Ten pairs in 20 levels with a shell gap, with constant pairing

A grain has 20 twofold levels at ε₁, …, ε₂₀ = 0, 1, 2, 3, 4, 5, 6, 7, 8, 9, 11, 12, 13, 14, 15, 16, 17, 18, 19, 20. With b_i† creating a pair in level i and n_i = b_i†b_i = 0 or 1, H = Σ 2ε_i n_i − Σ G_ij b_i†b_j, where G_ij = 0.5 for all i and j. Bound the lowest energy E of 20 electrons that are all paired (184,756 states).

Bounds are rounded outwards (lower ones down, upper ones up). Gaps come from the printed numbers.

The best single filling of ten levels gives E ≤ 90 − 5 = 85. Second-order perturbation theory lowers that by 0.5²/4 + 0.5²/6 + 0.5²/6 + 0.5²/8 + … (100 terms) ≈ 1.389, to 83.611, which the bounds below show to be over E. ⟨H⟩ is linear in the positive matrix P_ij = ⟨b_i†b_j⟩ of trace 10, and a single pair's energies are ≥ −1.55, 1.24, 3.35, 5.41, …, so E ≥ 10·(−1.55) = −15.50. Yang's cap of 10·11/20 = 11/2 on P's eigenvalues gives E ≥ (11/2)·(−1.55) + (9/2)·1.24 ≥ −2.95.

Projected BCS gives E ≤ 81.732 and diagonalization gives E ≤ 81.504, a gain of 3.496 on the single filling, and gaps are shares of that. Minimizing ⟨H⟩ under more and more conditions that every state obeys (⪰ 0 marks a Gram matrix) gives lower bounds:
(1) P ⪰ 0, ⟨n_i⟩ ≤ 1 and Σ⟨n_i⟩ = 10 (210 moments, 70 ms): E ≥ 23.164, gap 1669%. This optimum has |P(1,2)| = 1.00, above √((1 − ⟨n₁⟩)(1 − ⟨n₂⟩)) = √((1 − 1.00)(1 − 1.00)), which (2) forbids.
(2) Holes, ⟨b_i b_j†⟩ ⪰ 0 (210 moments, 80 ms): E ≥ 79.002, gap 72%.
(3) Positive density matrices for all 190 sets of two levels (400 moments, 0.5 s): E ≥ 79.002, no gain to these digits.
(4) ⟨n_i n_j⟩ ⪰ 0 and Σ_j ⟨n_i n_j⟩ = 10⟨n_i⟩ (400 moments, 0.6 s): E ≥ 81.234, gap 7.7%.
(5) The 40 matrices ⟨m b_i†b_j + (1 − m) b_j b_i†⟩ ⪰ 0, with m = n_k or 1 − n_k and i, j ≠ k (400 moments, 1 s): E ≥ 81.234, no gain to these digits.
At (5), dropping (2) gives 81.148, (3) gives 79.161 and (4) gives 80.159.

Some of the moments at some of these optima (uncertified), beside the trial states':
optimum | (1) | (2) | (4) | projected BCS | diagonalization
⟨n₁⟩ | 1.00 | 0.96 | 0.98 | 0.99 | 0.99
⟨n₇⟩ | 1.00 | 0.76 | 0.94 | 0.94 | 0.94
⟨n₈⟩ | 1.00 | 0.63 | 0.91 | 0.92 | 0.92
⟨n₉⟩ | 0.66 | 0.52 | 0.86 | 0.88 | 0.88
⟨n₁₀⟩ | 0.41 | 0.51 | 0.77 | 0.80 | 0.79
⟨n₁₁⟩ | 0.21 | 0.49 | 0.23 | 0.20 | 0.21
⟨n₁₂⟩ | 0.16 | 0.48 | 0.14 | 0.12 | 0.12
⟨n₁₃⟩ | 0.12 | 0.37 | 0.09 | 0.08 | 0.08
⟨n₁₄⟩ | 0.10 | 0.24 | 0.06 | 0.06 | 0.06
⟨n₂₀⟩ | 0.04 | 0.04 | 0.02 | 0.01 | 0.01
P(10,1) | 0.64 | 0.14 | 0.05 | 0.05 | 0.05
P(10,9) | 0.52 | 0.49 | 0.14 | 0.14 | 0.14
P(10,11) | 0.29 | 0.50 | 0.32 | 0.23 | 0.26
P(10,12) | 0.25 | 0.49 | 0.23 | 0.19 | 0.20
P(10,20) | 0.13 | 0.14 | 0.06 | 0.07 | 0.06
P's top eigenvalue | 10.00 | 4.43 | 1.99 | 1.86 | 1.89

So E is 81.234 to 81.504, with the lower bound from step (4), whose own certificate isn't printed. Other sectors are bounded by separate runs of step (5) and of the trial states. With levels 10 and 11 blocked by single electrons (energy 9 + 11) and nine pairs in the rest, the total is 85.781 to 85.839. Breaking that pair changes the energy by 4.277 to 4.605, against 2 without interaction. With levels 9 and 11 blocked by single electrons (energy 8 + 11) and nine pairs in the rest, the total is 86.643 to 86.718. Breaking that pair changes the energy by 5.139 to 5.484, against 3 without interaction.